The magnetization curve of the spin-1 XXZ bond-alternating chain with single-ion anisotropy

Each cell n ∈ ℤ has spins aₙ and bₙ of length 1 (ħ = 1), and

H = H₀ − h Sᶻ_total, with H₀ = Σₙ [aˣₙbˣₙ + aʸₙbʸₙ + 2 aᶻₙbᶻₙ + 0.5 (bˣₙaˣₙ₊₁ + bʸₙaʸₙ₊₁) + bᶻₙaᶻₙ₊₁ − 0.25 [(aᶻₙ)² + (bᶻₙ)²]].

Bound M, the ground state's Sᶻ per cell, for h ≥ 0.

Bounds on energies, M and h are rounded outwards (lower ones down, upper ones up). Widths come from the printed bounds.

Let e(h) be the ground-state energy per cell. At h = 2, the translates of

K = 0.5 (aˣ₁bˣ₁ + aʸ₁bʸ₁) + 0.5 (aˣ₂bˣ₂ + aʸ₂bʸ₂) + aᶻ₁bᶻ₁ + aᶻ₂bᶻ₂ + 0.5 (bˣ₁aˣ₂ + bʸ₁aʸ₂) + bᶻ₁aᶻ₂ − 0.15 (aᶻ₁)² − 0.1 (aᶻ₂)² − 0.1 (bᶻ₁)² − 0.15 (bᶻ₂)² − 0.85 aᶻ₁ − 1.15 aᶻ₂ − 1.15 bᶻ₁ − 0.85 bᶻ₂

add up to H. The lowest sectors of K begin at −3.8454 for total Sᶻ = 0 (19 states), −3.828 for 1 (16), −3.758 for 2 (10) and −2.925 for 3 (4). So e(2) ≥ −3.846.

Below, L ≤ e comes in the same way from clusters of up to seven spins, with optimized weights. These are separate certificates, which are not printed, and L(2) = −3.796 improves on the bound from K. A matrix-product state with ⟨H₀⟩ ≤ ε and magnetization m (both rounded safely) gives e ≤ U = ε − hm, rounded up. Reversing all spins shows that M ≥ 0 for h > 0. A ground state at h is a trial state at h′, so (h′ − h)M ≤ U(h) − L(h′), and the best h′ on each side gives the last column. A cluster certificate proves M = 2 for h > 4.251.

h | ε | m | U | L | proved M
0 | −3.7762 | 0 | −3.7762 | −3.7782 | within ±0.0059
0.4 | −3.7762 | 0 | −3.7762 | −3.7789 | 0 to 0.0099
0.8 | −3.7762 | 0 | −3.7762 | −3.7809 | 0 to 0.016
1.2 | −3.7762 | 0 | −3.7762 | −3.7841 | 0 to 0.025
1.6 | −3.7762 | 0 | −3.7762 | −3.789 | 0 to 0.050
2 | −3.7762 | 0 | −3.7762 | −3.796 | 0 to 0.14
2.4 | −2.6796 | 0.4633 | −3.7915 | −3.832 | 0.006 to 0.76
2.8 | −1.6616 | 0.8577 | −4.0631 | −4.094 | 0.57 to 1.06
3.2 | −0.9057 | 1.1103 | −4.4586 | −4.485 | 0.91 to 1.32
3.6 | 0.0227 | 1.3842 | −4.9604 | −4.985 | 1.18 to 1.54
4 | 0.9597 | 1.6304 | −5.5619 | −5.575 | 1.44 to 1.85
4.4 | 2.5 | 2 | −6.3 | −6.3 | 2

The trial energy −3.7762 exceeds L(2) by at most 0.0198, so M ≤ 0.0198/(2 − h) below 2. For 0 < h ≤ 1.5, this keeps M within 0 to 0.040. The trial state at h = 0 has, averaged over n, ⟨aˣₙbˣₙ + aʸₙbʸₙ⟩ = −0.470, ⟨aᶻₙbᶻₙ⟩ = −0.929, ⟨bˣₙaˣₙ₊₁ + bʸₙaʸₙ₊₁⟩ = −0.200, ⟨bᶻₙaᶻₙ₊₁⟩ = −0.878, ⟨(aᶻₙ)²⟩ = 0.939 and ⟨(bᶻₙ)²⟩ = 0.939.

At h = 1.2, the rows 0 and 2 give (−3.7782 + 3.7762)/1.2 ≤ M ≤ (−3.7762 + 3.796)/0.8. That interval depends on the cluster (a run of sites in the order a₁, b₁, a₂, …) as follows. The row a₁…b₂ beats the −3.846 of K on the same cluster, because K has simple weights in place of the optimal ones.

best of up to three clusters of each length, by the sum of both L | L(0) | L(2) | M(1.2) | width, as a part of saturation | time
a₁b₁a₂ | −3.857 | −4.072 | 0 to 0.37 | 19% | 0.06 s
a₁…b₂ | −3.823 | −3.844 | 0 to 0.085 | 4.3% | 0.07 s
a₁…a₃ | −3.7852 | −3.824 | 0 to 0.060 | 3.0% | 0.4 s
a₁…b₃ | −3.7829 | −3.8 | 0 to 0.030 | 1.5% | 0.9 s
first table (up to 7 spins) | −3.7782 | −3.796 | 0 to 0.025 | 1.3% | 3 s

The rounded table can't prove an exactly flat plateau, but it limits how wide one can be. A state of magnetization M has ⟨H₀⟩ ≥ L + hM for every row of the first table. To be a ground state it must lie at or below every trial energy, which is possible only between the fields listed here for chosen values of M.

M | ⟨H₀⟩ ≥ | lowest h | highest h
0 | −3.7782 | 0 | (−2.6796 + 3.7782)/0.4633 ≤ 2.38
1 | −1.285 | (−1.285 + 1.6616)/(1 − 0.8577) ≥ 2.64 | (0.0227 + 1.285)/(1.3842 − 1) ≤ 3.41